A Delsarte–Yudin test of an eigenspace embedding of the dual polar graph of O⁺(8, 2) as a ground state of 1/(r² + 1) on S⁴⁹

N = 270 classical particles lie on the unit sphere in ℝ⁵⁰, and r is the chord between two. The energy E sums 1/(r² + 1) over all 36315 pairs, and E₀ is its minimum. The candidate is the vertices of the dual polar graph of O⁺(8, 2), which is distance-regular with intersection array {15, 14, 12, 8; 1, 3, 7, 15}, projected on the eigenspace −6 of its adjacency matrix and normalized.

Bounds are rounded outwards (lower ones down, upper ones up). Unlike other decimals, differences from a bound (also as percentages) use its printed value, and shares of the slack are rounded so that they add up.

A vertex has 15, 70, 120, 64 others at graph distances 1, 2, 3, 4. The eigenvalue equation for the inner products t_i at distance i reads 15t₁ = −6, 1 + 14t₂ = −6t₁, 3t₁ + 12t₃ = −6t₂, 7t₂ + 8t₄ = −6t₃, so they are −2/5, 1/10, 1/20, −1/8. Their squares sum to 27/5 over all vertices, which confirms the dimension 270/(27/5) = 50.

With t = x·y = 1 − r²/2, a pair has f(t) = 1/(3 − 2t). The zonal polynomials of S⁴⁹ are P₁ = t, P₂ = (50t² − 1)/49, P₃ = (52t³ − 3t)/49, P₄ = (936t⁴ − 104t² + 1)/833, … Decimals are calculated from unrounded values, and then rounded.
t | partners n | f | P₂ | P₃ | P₄
−2/5 | 15 | 5/19 | 1/7 | −38/875 | 743/74375
−1/8 | 64 | 4/13 | −1/224 | 5/896 | −29/60928
1/20 | 120 | 10/29 | −1/56 | −41/14000 | 2131/2380000
1/10 | 70 | 5/14 | −1/98 | −31/6125 | 67/1041250
So E/N = ½ Σ n f = 322403/7163. The candidate's structure factors S_k = 1 + Σ n P_k are S₁ = 0, S₂ = 0, S₃ = 0, S₄ = 146529/119000, so it's a 3-design. Any configuration's S_k are sums of squares, and for h = Σ c_k P_k,
2E/N = 270c₀ − h(1) + Σ n (f − h) + Σ_(k≥1) c_k S_k.
A bound needs h ≤ f and c₁, c₂, … ≥ 0.

Interpolating f at its own −2/5, −2/5, −1/8, −1/8, 1/20, 1/20, 1/10, 1/10 gives Newton coefficients 5/19, 50/361, 400/4693, 3200/61009, 64000/1769261, 0.0249471, 0.017819357, 0.012728112, and h = 0.33637535 + 0.22816434 P₁ + 0.15277451 P₂ + 0.10087961 P₃ + 0.065206859 P₄ + 0.040160453 P₅ + 0.021626132 P₆ + 0.008650453 P₇. It proves E₀/N ≥ 44.93375, and misses the candidate by (c₄S₄ + c₅S₅ + c₆S₆ + c₇S₇)/2 ≈ 0.0757.

In an ideal 3-design, the 269 partners would have Σt = −1, Σt² = 22/5, Σt³ = −1. Gauss quadrature puts them at the roots of 1095t² + 245t − 17, that is at −0.2793, 0.0556, with weights 47.63, 221.37. Let h touch f nearby. The divided differences of f at −2/7, −2/7, 1/15, 1/15 are
order 0: 7/25, 7/25, 15/43, 15/43
order 1: 98/625, 42/215, 450/1849
order 2: 588/5375, 252/1849
order 3: 3528/46225
Newton's products expand as
t + 2/7 = 2/7 + P₁
(t + 2/7)² = 249/2450 + (4/7) P₁ + (49/50) P₂
(t + 2/7)²(t − 1/15) = 57/12250 + (3869/38220) P₁ + (371/750) P₂ + (49/52) P₃
So h = 0.33627327 + 0.22703772 P₁ + 0.14496156 P₂ + (43218/600925) P₃. The slack f − h = (3528/46225)(t + 2/7)²(t − 1/15)²/(3/2 − t) is nonnegative on [−1, 1). Hence E₀/N ≥ (270c₀ − h(1))/2 ≈ (270 × 0.33627327 − 0.78019167)/2, and
45.00679 ≤ E₀/N ≤ 45.00950.

These bounds differ by 0.00271, which is 1.2% of the 0.233 saved over random positions. Of the slack, 31.8% comes from t = −2/5, 52.9% from t = −1/8, 3.6% from t = 1/20 and 11.7% from t = 1/10.

Lower degrees give 44.72 (degree 1, contacts at −0.004) and 44.919 (degree 2, contacts at −1, 0.013).